Relaxation rate of a birth–death process with cooperatively repressed production

A count n = 0, 1, 2, … rises by one at rate b(n) = n(n − 1) + 10/(n² + 1) (pairwise autocatalysis + cooperatively repressed production) and falls by one at rate d(n) = 2n + 2n(n − 1) + 0.02n(n − 1)(n − 2) (decay + pairwise competition + three-body loss). Bound the generator's gap Δ, with no cut-off on n.

Bounds are rounded outwards (lower ones down, upper ones up), and the constant B in Hardy's inequality is rounded up. Percentages come from the printed bounds.

For any observable f, the differences f(n+1) − f(n) decay under a tridiagonal matrix whose row n is −d(n), a(n) = b(n) + d(n+1), −b(n+1). Constants drop out, so its lowest level is Δ. A positive trial vector with successive ratios v(n) gives Chen's Barta-type bound Δ ≥ inf κ(n), κ = a(n) − d(n)/v(n−1) − b(n+1)v(n).
With v = 1, κ = (3n⁶ + 103n⁵ + 303n⁴ + 497n³ + 500n² + 1394n + 700)/[50(n² + 1)(n² + 2n + 2)], and runs 7, 7, 7.12, 8.77, 10.9, 13.3, …. Its least value is at n = 0, so Δ ≥ 7.

From π(n+1)/π(n) = b(n)/d(n+1), the equilibrium π runs 0.10, 0.50, 0.31, 0.069, 0.015, 0.0037, …, with median 1. Hardy's inequality gives Δ ≥ 1/(4B), where B is the largest product of a tail's probability and the resistance Σ1/(πb) between it and the median. From the unrounded π, the largest on each side are 1/b(0) = 1/10 for n = 0 and 0.401 × 0.401 for n ≥ 2. So Δ ≥ 1/(4 × 0.161) ≥ 1.55.

To force κ ≥ x, take p(n) = b(n+1)v(n) from the pivots p(n) = a(n) − x − b(n)d(n)/p(n−1):
n | b | d | a | p at x = 7.2, rounded down | at 7.4, up
0 | 10 | 0 | 12 | 4.8 | 4.6
1 | 5 | 2 | 13 | 3.71 | 3.43
2 | 4 | 8 | 22.12 | 6.29 | 5.4
3 | 7 | 18.12 | 39.48 | 12.1 | 8.6
4 | 214/17 | 32.48 | 5422/85 | 22.7 | 8.85
5 | 265/13 | 51.2 | 6161/65 | – | −30.5
As p(4) ≥ b(5), continue with v = 1. Then κ(5 + j) − 7.2 ≥ (3j⁶ + 193j⁵ + 3643j⁴ + 31887j³ + 144400j² + 327774j + 294100)/[50(j² + 12j + 37)(j² + 10j + 26)] ≥ 0, so Δ ≥ 7.2. The pivot −30.5 shows that a finite block has a level at or below 7.4, so Δ ≤ 7.4.

The same two tests, with x optimized:
pivots kept | tail v | Δ ≥ | Δ ≤ | width over the best upper bound | seconds
2 | 1 | 6.99 | 9.30 | 32% | 0.2
4 | 1 | 7.17 | 7.65 | 6.6% | 0.3
6 | 1 | 7.291 | 7.369 | 1.1% | 0.2
7 | 1 | 7.3059 | 7.336 | 0.41% | 0.2
9 | 1 | 7.3129 | 7.3173 | 0.060% | 0.2
11 | 1 | 7.31383 | 7.31447 | 0.0088% | 0.2
13 | 1 | 7.31395 | 7.31405 | 0.0014% | 0.2

So 7.31395 ≤ Δ ≤ 7.31405, a width of 0.0014% of the upper bound. Hardy reaches 21% of that bound, and v = 1 reaches 96%. The test function n has ⟨b⟩/Var n ≈ 5.54/0.749, about 1.01 times that bound (uncertified).